Bounds on the torsion barrier of HCSH

HCSH is a chain H–C–S–H′ with dihedral angle τ (0° is cis), with z pointing from C to S and H in the yz plane on the +y side. The geometries, and the symmetries whose lowest states are wanted, are (each labelled in its own group):
τ | C–H | C–S | S–H′ | ∠HCS | ∠H′SC | state | configuration
0° | 1.11 Å | 1.64 Å | 1.40 Å | 112° | 111° | ¹A′ in Cs | 8a′² 9a′² 2a″² 10a′²
90° | 1.12 Å | 1.84 Å | 1.36 Å | 103° | 86° | ¹A in C₁ | 9a² 10a² 11a² 12a²
180° | 1.12 Å | 1.67 Å | 1.37 Å | 102° | 101° | ¹A′ in Cs | 8a′² 9a′² 2a″² 10a′²

At each geometry Ĥ is the Coulomb Hamiltonian of 8 electrons (16 more are frozen) in 8 orbitals: the highest occupied orbitals of restricted Hartree–Fock in cc-pVTZ, and the virtual combinations that complete the STO-3G space by largest overlap. Its rounded integrals define a finite-basis problem, not the continuum one. Bound the energy differences, in mEh, from k Lanczos steps on each Hartree–Fock (HF) determinant. Bounds are rounded outwards. Widths are taken from the printed bounds; other table entries, intermediate steps and diagnostics use unrounded values.

As exceptions, Ritz differences, bounds on differences and percentages based on them come from bounds that are already rounded. The percentage after “at least” is rounded down.

Count each spectrum from its own HF energy (−436.488 Eh at 180°), so that the first Lanczos element is a₁ = 0. Later diagonal elements are a_k, and off-diagonal ones b_k. β is the second level rounded down, proved by an untimed Cholesky factorization of the whole matrix with its lowest state lifted. Percentages are the largest uncertified weights of excitations.
τ | HF energy | states | second level | β | largest part of b₁² | b₁ | a₂ | b₂
0° | 3.73804 | 924 | 69% 2a″ → 3a″ | 249 | 12% 9a′ 2a″ → 3a″ 12a′ | 254.93 | 1451.40 | 568.55
90° | 53.45533 | 1764 | 84% 12a → 13a | 50 | 8.6% 9a² → 14a² | 217.79 | 1286.98 | 445.21
180° | 0 | 924 | 72% 2a″ → 3a″ | 248 | 16% 9a′ 2a″ → 3a″ 12a′ | 246.07 | 1399.11 | 538.57

The lowest Ritz value U is an upper bound, and Temple's U − σ²/(β − U) a lower one. Lehmann's, the best from the same moments, is the lowest level after adding the diagonal element that makes β an eigenvalue. Take k = 2. At 180°, U = 1399.11/2 − √(1399.11²/4 + 246.07²) ≈ −42.02, with the residual σ = 538.57×42.02/√(246.07² + 42.02²) = 90.66, so Temple gives −42.02 − 90.66²/290.02 ≈ −70.4. Lehmann's extra element is 248 + 538.57²/(1399.11 − 248 + 246.07²/248) = 455.9, which gives −66.6. At 90°, U = 1286.98/2 − √(1286.98²/4 + 217.79²) ≈ −35.86, with the residual σ = 445.21×35.86/√(217.79² + 35.86²) = 72.33, so Temple gives −35.86 − 72.33²/85.86 ≈ −96.8. Lehmann's extra element is 50 + 445.21²/(1286.98 − 50 + 217.79²/50) = 140.7, which gives −90.9.

To enclose the difference between 90° and 180° (uncertified, 61.09), start from that of the HF energies, add a bound on the first one's correlation energy, and subtract the opposite bound on the second's. The correlation energies shown use Lehmann's bound:
k | ms | correlation, 180° | correlation, 90° | Ritz difference (no bound) | Temple | Lehmann | width/difference
1 | 3 | [−244.2, 0] | [−948.7, 0] | 53.5 | [−895.3, 297.7] | [−895.3, 297.7] | 20
2 | 5 | [−66.6, −42.0] | [−90.9, −35.8] | 59.7 | [−1.4, 88.1] | [4.5, 84.3] | 1.3
3 | 7 | [−53.6, −46.5] | [−56.7, −39.3] | 60.66 | [34.1, 71.5] | [43.2, 67.8] | 0.40
4 | 8 | [−51.5, −48.6] | [−49.4, −41.0] | 61.06 | [43.0, 68.0] | [52.6, 64.0] | 0.19
6 | 11 | [−50.66, −50.09] | [−45.0, −42.4] | 61.15 | [54.14, 63.15] | [58.54, 61.72] | 0.052
8 | 14 | [−50.475, −50.377] | [−43.28, −42.70] | 61.13 | [59.992, 61.370] | [60.552, 61.231] | 0.011
10 | 17 | [−50.440, −50.424] | [−42.91, −42.77] | 61.11 | [60.819, 61.150] | [60.969, 61.126] | 0.0026

Against the uncertified −50.43 and −42.80, the printed upper bounds at k = 4 are off by 1.83 and 1.8, which cancel to 0.03 in their difference. In the enclosure they add, along with Lehmann's 1.07 and 6.6, to 11.3 before its own rounding. The first row to prove that 90° lies above 180° is k = 2. Correlation within this space raises the difference by at least 14%.

τ | largest weights (uncertified) | correlation, k = 10 | above 180° | kJ/mol | CCSD(T), kJ/mol
0° | 94% RHF | [−52.587, −52.570] | [1.575, 1.609] | [4.13, 4.23] | 7
90° | 95% RHF | [−42.91, −42.77] | [60.969, 61.126] | [160.07, 160.49] | 160.2
180° | 94% RHF | [−50.440, −50.424] | 0 | 0 | 0

No other symmetry of the same spin in this space falls below these bounds. So in this model any path from 180° through the 90° geometry climbs at least 160.07 kJ/mol; other paths are not bounded. The last column, uncertified, correlates the valence electrons in all of cc-pVTZ. It agrees to 1% for 90°.